Quantum bond vibrations in a C₂₇H₁₅ skeleton with seven six-membered rings

In a Su–Schrieffer–Heeger model without Coulomb terms, 27 π electrons in all, each of spin ½, move on 27 carbon atoms, bonded along 1–2–3–4–5–6–7–8–9–10–11–12–13–8, 1–10, 4–9, 5–20–19–18–17–6, 7–14–15–16–17, 16–23–24–25–26–27–22–23, 18–21–22. The one-electron matrix h has −t on each of the 33 bonds, and each t is the coordinate of its own untruncated oscillator, with the potential (t − 1)²/κ and the quantum ω. In units of an unstrained bond's hopping, κ = 1 and ω = 0.1. Enclose the ground energy E, counted from the free oscillators' zero-point energy.

Bounds are rounded outwards (lower ones down, upper ones up), and both terms of a bond's energy are rounded so as to lower it. The tables' gaps come from the printed numbers.

At t = 1, det(x + h) = x(x − 1)³(x + 1)³(x²⁰ − 30x¹⁸ + 384x¹⁶ − 2751x¹⁴ + 12155x¹² − 34378x¹⁰ + 62443x⁸ − 70953x⁶ + 47288x⁴ − 16156x² + 2045). The occupied Hückel levels are −2.638, −2.387, −2.055, −1.905, −1.677, −1.612, −1.298, −1.200, −1.000, −1.000, −1.000, −0.823, −0.530, 0, the last singly, which before rounding give −38.248. A Lewis structure that doubles 2–3, 4–9, 5–20, 6–17, 7–8, 10–11, 12–13, 14–15, 16–23, 18–19, 21–22, 24–25, 26–27, at t = 2, gives E ≤ −13·3 = −39.

At any geometry the electrons' energy is at least −tr|X|, with X = h − μ, and tr|X| ≤ tr(A + XA⁻¹X)/2 for every matrix A > 0. That is quadratic in the t's, so H lies above a set of softened harmonic oscillators. For μ = 0 and a diagonal A, each atom adds −A/2. A bond gains −ct², with c the mean of 1/A on its two atoms, and its ground energy is −c/(1 − κc) + (ω/2)(√(1 − κc) − 1).
A = 2.6, as in McClelland's bound, gives E ≥ −27·1.3 − 33(0.625 + 0.0108) = −56.0814. Better, take A = 2.4 on the 15 atoms with two bonds and 2.8 on the twelve atoms with three bonds:
nine bonds of type 2–2: c = 5/12, 1 − κc = 7/12, energy −0.7143 − 0.0119
twelve bonds of type 2–3: c = 65/168, 1 − κc = 103/168, energy −0.6311 − 0.0109
twelve bonds of type 3–3: c = 5/14, 1 − κc = 9/14, energy −0.5556 − 0.01
So E ≥ −(15·2.4 + 12·2.8)/2 − 9·0.7262 − 12·0.642 − 12·0.5656 = −55.827.

From above, relaxing the bonds to t = 1 + κp, with p the bond order, moves the levels to −4.07, −3.73, −3.27, −3.03, −2.68, −2.58, −2.08, −1.90, −1.66, −1.59, −1.58, −1.33, −0.93, 0, at an elastic cost of 11.328. From the unrounded levels, that determinant gives E ≤ −49.544, and mixing in states with one phonon and one electron–hole pair gives E ≤ −49.682 (70 ms). The tables give upper minus lower bound relative to the upper bound's gain over Hückel, here 11.434. The choice A = |X|, with μ at the Fermi level, makes the inequality exact at one geometry, but here μ lies on the half-filled level, so |X| is singular. The first two rows are worked above, and the last bound is a separate certificate with a full matrix A.
A | E ≥ | gap
a number | −56.0814 | 56%
by number of bonds | −55.827 | 54%
optimized (20 ms) | −50.325 | 5.6%

The optimized A leaves frequencies of 0.35 to 0.80 times ω. Against the determinant it loses 0.781, 23% of that in the potential's minimum and 77% in zero-point energy, while the phonon admixture gains 0.138. Uncertified:
bonds | relaxed t | mean t in the lower bound
1–2 | 1.71 | 1.70
1–10, 6–7, 10–11, 22–23 | 1.54 | 1.53
2–3, 12–13 | 1.62 | 1.62
3–4 | 1.63 | 1.62
4–5 | 1.44 | 1.43
4–9 | 1.51 | 1.51
5–6, 6–17, 8–9 | 1.53 | 1.52
5–20, 9–10 | 1.55 | 1.54
7–8 | 1.41 | 1.41
7–14 | 1.59 | 1.58
8–13 | 1.65 | 1.63
11–12, 14–15 | 1.72 | 1.71
15–16 | 1.56 | 1.55
16–17 | 1.57 | 1.56
16–23 | 1.45 | 1.45
17–18, 18–19 | 1.48 | 1.48
18–21 | 1.64 | 1.63
19–20 | 1.76 | 1.74
21–22 | 1.55 | 1.55
22–27 | 1.53 | 1.53
23–24, 25–26 | 1.57 | 1.57
24–25 | 1.73 | 1.72
26–27 | 1.75 | 1.74

one change | range of relaxed t | E ≥, optimized A | E ≤ | gap
ω = 0.03 | as above | −49.882 | −49.588 | 2.6%
ω = 0.3 | as above | −51.435 | −49.913 | 13%
ω = 0.5 | as above | −52.454 | −50.103 | 20%
ω = 1 | as above | −54.811 | −50.481 | 35%
κ = 0.1 | 1.04 to 1.07 | −39.515 | −39.395 | 10%
κ = 0.2 | 1.09 to 1.15 | −40.735 | −40.542 | 8.4%
κ = 0.3 | 1.13 to 1.22 | −41.946 | −41.687 | 7.5%
κ = 1.2 | 1.48 to 1.92 | −52.708 | −51.965 | 5.4%
κ = 1.5 | 1.59 to 2.16 | −56.285 | −55.391 | 5.2%